Sharing out the kinetic energy in H₆⁵⁺ as a piece of the face-centred cubic lattice

Nuclei 1–6, each of charge 1, are fixed at (0,0,2), (0,1,1), (1,1,0), (1,1,2), (2,1,1) and (2,2,2), in units of 1.5/√2. An electron in ℝ³, at distances r₁, …, r₆ from them, has H = −½Δ − 1/r₁ − … − 1/r₆ in atomic units. How well do fragments of fewer than 6 nuclei bound its ground energy E from below?

Bounds are rounded outwards (lower ones down, upper ones up). Gaps, and the percentages of them closed, come from the printed bounds.

The point group C₂ makes the sites within {1,6} and {2,5} equivalent. The distances are
site | to 1 | to 2 | to 3 | to 4 | to 5 | to 6
1 | 0 | 1.5 | 2.60 | 1.5 | 2.60 | 3
2 | 1.5 | 0 | 1.5 | 1.5 | 2.12 | 2.60
3 | 2.60 | 1.5 | 0 | 2.12 | 1.5 | 2.60
4 | 1.5 | 1.5 | 2.12 | 0 | 1.5 | 1.5

If H is an average of Hamiltonians with charges on fewer sites, E is at least the average of their ground energies, since H's ground state is a trial state for each of these fragments. If each fragment's weight is shared among its images under C₂, it's enough to match the total charges 2 on {1,6}, 2 on {2,5}, 1 on {3} and 1 on {4}. Single atoms do best with charge 6 each and the weights 1/3, 1/3, 1/6 and 1/6, which gives E ≥ −18. For more sites, a search with linear programs picks weights, and charges in steps of 0.5. Beyond pairs it skips some sets of sites, favouring the most spread out. Pairs are certified in spheroidal coordinates, larger fragments by Birman–Schwinger.

With nearest-neighbour pairs:
−½Δ − 3/r₁ − 3/r₂ (sites 1.5 apart) ≥ −6.806, weight 1/3
−½Δ − 3/r₁ − 3/r₄ (sites 1.5 apart) ≥ −6.806, weight 1/3
−½Δ − 3/r₂ − 3/r₃ (sites 1.5 apart) ≥ −6.806, weight 1/3
The charges add up: (1/3)(3) + (1/3)(3) = 2 on {1,6}; (1/3)(3) + (1/3)(3) = 2 on {2,5}; (1/3)(3) = 1 on {3}; (1/3)(3) = 1 on {4}. So E ≥ −(1/3)(6.806) − (1/3)(6.806) − (1/3)(6.806) ≥ −6.806.

With all pairs:
−½Δ − 3/r₁ − 3/r₅ (sites 2.60 apart) ≥ −5.682, weight 2/3
−½Δ − 3/r₃ − 3/r₄ (sites 2.12 apart) ≥ −5.997, weight 1/3
The charges add up: (2/3)(3) = 2 on {1,6}; (2/3)(3) = 2 on {2,5}; (1/3)(3) = 1 on {3}; (1/3)(3) = 1 on {4}. So E ≥ −(2/3)(5.682) − (1/3)(5.997) ≥ −5.787.

With triples:
−½Δ − 2/r₁ − 2/r₃ − 2/r₆ (sites 2.60, 3, 2.60 apart) ≥ −3.663, weight 1/2
−½Δ − 2/r₂ − 2/r₄ − 2/r₅ (sites 1.5, 2.12, 1.5 apart) ≥ −4.985, weight 1/2
The charges add up: (1/2)(4) = 2 on {1,6}; (1/2)(4) = 2 on {2,5}; (1/2)(2) = 1 on {3}; (1/2)(2) = 1 on {4}. So E ≥ −(1/2)(3.663) − (1/2)(4.985) ≥ −4.324.

With quadruples:
−½Δ − 1.5/r₁ − 1.5/r₂ − 1.5/r₅ − 1.5/r₆ (sites 1.5, 2.60, 3, 2.12, 2.60, 1.5 apart) ≥ −3.755, weight 1/3
−½Δ − 1.5/r₁ − 1.5/r₃ − 1.5/r₄ − 1.5/r₅ (sites 2.60, 1.5, 2.60, 2.12, 1.5, 1.5 apart) ≥ −4.138, weight 2/3
The charges add up: (1/3)(3) + (2/3)(1.5) = 2 on {1,6}; (1/3)(3) + (2/3)(1.5) = 2 on {2,5}; (2/3)(1.5) = 1 on {3}; (2/3)(1.5) = 1 on {4}. So E ≥ −(1/3)(3.755) − (2/3)(4.138) ≥ −4.011.

All 6 nuclei together, with 10 Sturmian shells each, give −3.7764 ≤ E ≤ −3.7700 in 2.2 s. Gaps are measured from −3.7700.
fragments | site sets tried | lower | gap/(−E) | previous gap closed | added time
atoms | 4 | −18 | 377% | – | –
nearest-neighbour pairs | 4 | −6.806 | 81% | 79% | 60 ms
all pairs | 9 | −5.787 | 54% | 34% | 0.4 s
triples | 9 | −4.324 | 15% | 73% | 11 s
quadruples | 7 | −4.011 | 6.4% | 56% | 14 s

By weight, the chosen pairs are 2.44 apart, against 1.98 over all 15 pairs. Searching again without one pair and its equivalents takes −5.787 to −6.057 for {3,4} and −5.835 for {1,5}. The pair bound lets each fragment choose its own state, with these uncertified moments:
state | ⟨−½Δ⟩ | ⟨1/r⟩ at 1,6 | ⟨1/r⟩ at 2,5 | ⟨1/r⟩ at 3 | ⟨1/r⟩ at 4
{1,5}, charges 3, 3 | 4.36 | 1.67 | 1.67 | – | –
{3,4}, charges 3, 3 | 4.19 | – | – | 1.70 | 1.70
all 6 | 0.89 | 0.625 | 0.837 | 0.682 | 1.06
On average they pay 4.30 of kinetic energy for 10.1 of attraction, where the real state pays 0.89 for 4.7.

The nuclei repel by at least 8.149, so the −6.806 from nearest-neighbour pairs, unlike the atoms' bound, puts this geometry above −0.5, the energy of hydrogen and 5 distant bare nuclei.